CN¹²⁺ at a bond length of 0.3: from a local energy fitted at a few configurations to a proof

An electron moves around two fixed nuclei on the z axis: A, of charge 7, at z = −0.15, and B, of charge 6, at z = 0.15. Its distances are a from A and b from B. E is the ground-state energy. In atomic units, without the constant Coulomb energy between A and B,
  H = −∇²/2 + V, with V = −7/a − 6/b.
A large variational calculation gives E ≈ −47.4529 (computed), and the continuum starts at 0. The task is to prove a lower bound without a basis set.

Use the prolate spheroidal coordinates λ = 10(a + b)/3 and μ = 10(a − b)/3, and let p = λ² − μ², so that λ ≥ 1, −1 ≤ μ ≤ 1 and V = 20μ/(3p) − 260λ/(3p). The lowest state is unique and has no nodes, so it is a function of λ and μ. With Δ = ∇²,
  |∇λ|² = 400(λ² − 1)/(9p), |∇μ|² = 400(1 − μ²)/(9p), ∇λ·∇μ = 0, Δλ = 800λ/(9p), Δμ = −800μ/(9p).

The local energy of φ = exp(−S) is
  W = Hφ/φ = V + ΔS/2 − |∇S|²/2.
For any state ψ of this form, integration by parts gives ⟨ψ|H − W|ψ⟩ = ∫|∇ψ − ψ∇φ/φ|²/2 ≥ 0, so E ≥ inf W (Barta's inequality). Here S must be finite inside the region. It may have cusps, but no kink across a surface, which would add a delta function to W. It is easy to choose the coefficients that maximize the lowest W on a sample of configurations, but that proves nothing, since the optimum tends to push W down wherever it is not sampled. So minimize W numerically to find a counterexample, a simple configuration where W is lower, add it to the sample, and optimize again. The coefficients are rounded one at a time, optimizing the rest again. Rounding can lower W a little. The final bound is a round number just below inf W, and its gap to E comes from the printed numbers. Where W can diverge, the constraint is that its leading coefficient is not negative. Limits are for ε → 0⁺.

Take S = αλ + βμ + γμ² + δλ/(2 + λ), for which
  W = 400γ(1 − μ²)/(9p) + 20(20α − 39)λ/(9p) + 20(3 − 20β)μ/(9p) − 800γμ²/(9p) + 400δλ/(9p(2 + λ)) − 400δ(λ² − 1)/(9p(2 + λ)²) − 400δλ²/(9p(2 + λ)²) + 400δλ(λ² − 1)/(9p(2 + λ)³) − 200(α + δ/(2 + λ) − δλ/(2 + λ)²)²(λ² − 1)/(9p) − 200(1 − μ²)(β + 2γμ)²/(9p).
The last two terms of S were picked by scanning about 25 simple ones, with constants sized from the variational wave function. That scan already optimized S over all configurations, and proved E ≥ −48.65 with
  S = 1.442λ + 0.21μ − 0.35μ² − 0.58λ/(2 + λ).
Here the coefficients are found again from a sample, and the known optimum's gap to E sets how finely to round, and when to stop.

Begin with a sample of typical configurations, drawn at random from the variational wave function and moved to the nearest points of a coarse grid:
  λ = 2, μ = 0.5 (0.23 from B): W ≈ −45.33 + 23.7α − 5.926β + 2.963γ + 1.852δ − (4.216α + 0.527δ)² − (2.108β + 2.108γ)²
  λ = 1.5, μ = 0 (in the midplane): W ≈ −57.78 + 29.63α + 19.75γ + 3.686δ − (3.514α + 0.5737δ)² − (3.143β)²
  λ = 1.5, μ = −0.5 (0.15 from A): W ≈ −66.67 + 33.33α + 11.11β + 5.556γ + 4.146δ − (3.727α + 0.6085δ)² − (2.887β − 2.887γ)²
  λ = 1.5, μ = 0.5 (0.15 from B): W ≈ −63.33 + 33.33α − 11.11β + 5.556γ + 4.146δ − (3.727α + 0.6085δ)² − (2.887β + 2.887γ)²
  λ = 2, μ = 0 (in the midplane): W = −50α²/3 − 25αδ/6 − 50β²/9 − 25δ²/96 + 200α/9 + 100γ/9 + 125δ/72 − 130/3
  λ = 2.5, μ = −0.5 (0.30 from A): W ≈ −36.7 + 18.5α + 3.7β + 1.85γ + 0.975δ − (4.41α + 0.436δ)² − (1.67β − 1.67γ)²
  λ = 1.25, μ = 1 (on the axis, 0.038 from B): W ≈ −180.74 + 98.765α − 79.012β − 158.02γ + 16.112δ − (4.714α + 0.8926δ)²
The last two were added one at a time, because the fits to smaller samples overshot the computed E by too much.

Round 1. The best coefficients for the sample are about δ = −16, γ = −0.52, β = −0.19 and α = 3.053, and the lowest W in it is then −39.88. That is above the computed E, so W must be lower somewhere else.
A counterexample is λ = 1, μ = ε − 1 (at A), where
  εW → 200α/9 + 200β/9 − 400γ/9 + 400δ/81 − 140/3.
With these coefficients that is −39, so W → −∞. Add it to the sample.

Round 2. The best coefficients for the sample are about δ = −5.5, γ = −0.51, β = 0.371 and α = 1.9313, and the lowest W in it is then −45.46. That is above the computed E, so W must be lower somewhere else.
A counterexample is λ = 1, μ = 1 − ε (at B), where
  εW → 200α/9 − 200β/9 − 400γ/9 + 400δ/81 − 40.
With these coefficients that is −9.8, so W → −∞. Add it to the sample.

Round 3. The best coefficients for the sample are about δ = −6.2, γ = −0.652, β = 0.15 and α = 2.025, and the lowest W in it is then −46.46. That is above the computed E, so W must be lower somewhere else.
A counterexample is λ = 1, μ = −0.98 (between A and B, 0.0030 from A), where
  W ≈ −2353.54 + 1122.33α + 1099.89β − 2111.34γ + 249.408δ − (4.71405β − 9.23953γ)².
With these coefficients that is −130.9. Add it to the sample.

Round 4. The best coefficients for the sample are about δ = −5.2, γ = −0.611, β = 0.185 and α = 1.919, and the lowest W in it is then −46.82. That is above the computed E, so W must be lower somewhere else.
A counterexample is λ = 1, μ = −0.8 (between A and B, 0.030 from A), where
  W ≈ −255.56 + 123.46α + 98.765β − 113.58γ + 27.435δ − (4.714β − 7.5425γ)².
With these coefficients that is −103.7. Add it to the sample.

Round 5. The best coefficients for the sample are about δ = −0.7, γ = −0.356, β = 0.206 and α = 1.45, and the lowest W in it is then −48.35.
A counterexample is λ = 1, μ = 0.98 (between A and B, 0.0030 from B), where
  W ≈ −2023.569 + 1122.334α − 1099.888β − 2111.336γ + 249.4077δ − (4.714045β + 9.239529γ)².
With these coefficients that is −51.08. Add it to the sample.

Round 6. The best coefficients for the sample are about δ = −0.63, γ = −0.35, β = 0.2 and α = 1.443, and the lowest W in it is then −48.38.
A counterexample is λ = 1, μ = −0.7 (between A and B, 0.045 from A), where
  W ≈ −179.085 + 87.146α + 61.0022β − 40.9586γ + 19.3658δ − (4.71405β − 6.59966γ)².
With these coefficients that is −49.58. Add it to the sample.

Round 7. The best coefficients for the sample are about δ = −0.48, γ = −0.337, β = 0.184 and α = 1.428, and the lowest W in it is then −48.47.
A counterexample is λ = 1.4, μ = −0.7 (0.11 from A), where
  W ≈ −85.71 + 42.33α + 21.16β − 14.21γ + 5.846δ − (3.81α + 0.6591δ)² − (2.777β − 3.887γ)².
With these coefficients that is −48.96. Add it to the sample.

Round 8. The best coefficients for the sample are about δ = −0.59, γ = −0.355, β = 0.218 and α = 1.4413, and the lowest W in it is then −48.51.
A counterexample is λ = 1, μ = 0.94 (between A and B, 0.0090 from B), where
  W ≈ −690.722 + 381.825α − 358.916β − 630.317γ + 84.85δ − (4.71405β + 8.8624γ)².
With these coefficients that is −49.43. Add it to the sample.

Round 9. The best coefficients for the sample are about δ = −0.59, γ = −0.356, β = 0.217 and α = 1.4413, and the lowest W in it is then −48.51.
A counterexample is λ = 1, μ = −0.6 (between A and B, 0.060 from A), where
  W = −200β²/9 + 160βγ/3 − 32γ² + 625α/9 + 125β/3 − 50γ/9 + 1250δ/81 − 425/3.
With these coefficients that is −48.88. Add it to the sample.

Round 10. The best coefficients for the sample are about δ = −0.55, γ = −0.353, β = 0.217 and α = 1.437, and the lowest W in it is then −48.53.
A counterexample is λ = 1.2, μ = 0.9 (0.045 from B), where
  W ≈ −155.556 + 84.6561α − 63.4921β − 100.882γ + 14.6398δ − (3.93958α + 0.769449δ)² − (2.58881β + 4.65986γ)².
With these coefficients that is −48.73. Add it to the sample.

Round 11. The best coefficients for the sample are about δ = −0.55, γ = −0.354, β = 0.216 and α = 1.438, and the lowest W in it is then −48.56.
A counterexample is λ = 2, μ = −0.6 (0.21 from A), where
  W ≈ −48.718 + 24.42α + 7.326β − 0.9768γ + 1.9078δ − (4.2796α + 0.53495δ)² − (1.9767β − 2.372γ)².
With these coefficients that is −48.67. Add it to the sample.

Round 12. The best coefficients for the sample are about δ = −0.52, γ = −0.355, β = 0.216 and α = 1.43, and the lowest W in it is then −48.60.
A counterexample is λ = 1.3, μ = −0.6 (0.11 from A), where
  W ≈ −87.72 + 43.44α + 20.05β − 2.673γ + 6.695δ − (3.395α + 0.6236δ)² − (3.27β − 3.924γ)².
With these coefficients that is −48.74. Add it to the sample.

Round 13. The best coefficients for the sample are about δ = −0.58, γ = −0.35, β = 0.21 and α = 1.442, and the lowest W in it is then −48.63.
No configuration is much lower now. With S = 1.442λ + 0.21μ − 0.35μ² − 0.58λ/(2 + λ), the inequality W ≥ −48.7, with its denominators cleared, was verified rigorously for all configurations by Bernstein subdivision. That proves E ≥ −48.7, which leaves a gap of 1.2 to the computed E. This bound is worse than the −48.65 that the scan had already proved, but only by rounding, as S is the same. Without rounding, the lowest W in the sample could reach −48.62 (computed). So no coefficients can give more than about that, and the rest of the gap needs more terms.